Temple and Schur bounds for Fe₄ as a sulfide-bridged chain

Sites 1, 4 are Fe³⁺ (s = 5/2); sites 2, 3 are Fe²⁺ (s = 2). H = Σ J Sᵢ·Sⱼ over 3 bonds (model values, cm⁻¹):
J = 150 on 1–2
J = 120 on 2–3, 3–4
Bound E(S), the lowest energy of total spin S, and find the ground state's spin.

Bounds are rounded outwards (lower ones down, upper ones up), and the squared elements w and the terms of Schur's sum are rounded up. Errors and differences come from the printed numbers.

With S(…) summing spins, H is H₀ = 150 S₁·S₂ + 120 S₃·S₄ plus V = 120 S₂·S₃. If S(1,2) and S(3,4) have spins a and b, H₀ has Kambe's levels ε = 75 a(a+1) + 60 b(b+1) − 1991.25. Also 120 S₂·S₃ ≥ −120×2×(2 + 1) = −720.

By Weyl, a sector's nth level is at least its nth ε − 720; ρ is this bound for n = 2. Its first Kambe state has ⟨H⟩ = η ≥ E, where each bond of V adds J × projection factors × the dot product of the groups it joins. V's squared elements w to other states follow from 6j symbols, and only nonzero ones are listed. Temple gives E ≥ η − Σw/(ρ − η) if η < ρ. The Schur complement gives E ≥ L if L < ρ and Σ w/(ε − 720 − L) ≤ η − L.

S = 0, 5 multiplets: (a, b) = (1/2, 1/2) at ε = −1890, (3/2, 3/2) at −1485, (5/2, 5/2) at −810, (7/2, 7/2) at 135, …
  η = −1890 + 120×(−4/3)×(−4/3)×(−3/4) = −2050, and ρ = −2205.
  To (3/2, 3/2) at −1485: w = 120²×98/9 = 156800
  Temple fails, as η ≥ ρ.
  Schur: L = −2531 works, as 156800/326 ≤ 481 ≤ 481.

S = 1, 13 multiplets: (a, b) = (1/2, 1/2) at ε = −1890, (1/2, 3/2) at −1710, (3/2, 1/2) at −1665, (3/2, 3/2) at −1485, …
  η = −1890 + 120×(−4/3)×(−4/3)×(1/4) = −5510/3, between −1836.7 and −1836.6, and ρ = −2430.
  To (1/2, 3/2) at −1710: w = 120²×224/81 < 39823
  To (3/2, 1/2) at −1665: w = 120²×224/81 < 39823
  To (3/2, 3/2) at −1485: w = 120²×490/81 < 87112
  Temple fails, as η ≥ ρ.
  Schur: L = −2572 works, as 39823/142 + 39823/187 + 87112/367 ≤ 280.5 + 213 + 237.4 = 730.9 ≤ 735.3.

S = 2, 18 multiplets: (a, b) = (1/2, 3/2) at ε = −1710, (3/2, 1/2) at −1665, (3/2, 3/2) at −1485, (1/2, 5/2) at −1410, …
  η = −1710 + 120×(−4/3)×(2/15)×(3/4) = −1726, and ρ = −2385.
  To (3/2, 1/2) at −1665: w = 120²×49/9 = 78400
  To (3/2, 3/2) at −1485: w = 120²×28/225 = 1792
  To (1/2, 5/2) at −1410: w = 120²×64/25 = 36864
  To (3/2, 5/2) at −1185: w = 120²×98/25 = 56448
  Temple fails, as η ≥ ρ.
  Schur: L = −2517 works, as 78400/132 + 1792/312 + 36864/387 + 56448/612 ≤ 594 + 5.8 + 95.3 + 92.3 = 787.4 ≤ 791. Weyl's −2430 is better.

S = 3, 20 multiplets: (a, b) = (3/2, 3/2) at ε = −1485, (1/2, 5/2) at −1410, (5/2, 1/2) at −1290, (3/2, 5/2) at −1185, …
  η = −1485 + 120×(2/15)×(2/15)×(9/4) = −1480.2, and ρ = −2130.
  To (1/2, 5/2) at −1410: w = 120²×28/5 = 80640
  To (5/2, 1/2) at −1290: w = 120²×28/5 = 80640
  To (3/2, 5/2) at −1185: w = 120²×64/625 < 1475
  To (5/2, 3/2) at −1110: w = 120²×64/625 < 1475
  To (5/2, 5/2) at −810: w = 120²×1296/625 < 29860
  Temple fails, as η ≥ ρ.
  Schur: L = −2296 works, as 80640/166 + 80640/286 + 1475/391 + 1475/466 + 29860/766 ≤ 485.8 + 282 + 3.8 + 3.2 + 39 = 813.8 ≤ 815.8. Weyl's −2205 is better.

Diagonalization certifies −2277.432 ≤ E(0) ≤ −2277.431. Errors from that upper end, relative to η − E ≈ −2050 + 2277.431 = 227.431, with Schur and Ritz keeping the lowest Kambe states exactly:
  Weyl: ≥ −2610 (146%)
  1 state: ≥ −2531 (111%), ≤ −2050 (100%)
  2 states: ≥ −2296 (8.2%), ≤ −2255 (9.9%)
  3 states: ≥ −2277.58 (0.066%), ≤ −2276.84 (0.26%)
  4 states: ≥ −2277.432 (<0.01%), ≤ −2277.429 (<0.01%)
Second-order perturbation theory, −2050 − 156800/405 ≈ −2437, is too low by 70% of η − E.

For other spins Weyl gives E(4) ≥ −1905 from (3/2, 5/2), E(5) ≥ −1530 from (5/2, 5/2), E(6) ≥ −1110 from (5/2, 7/2), and no less for the rest. That leaves S = 0, 1 and 2 open. With every sector diagonalized, E(0) ≤ −2277.431 and any other spin has E ≥ −2230.3, so 0 is lowest, by at least 47.131 cm⁻¹.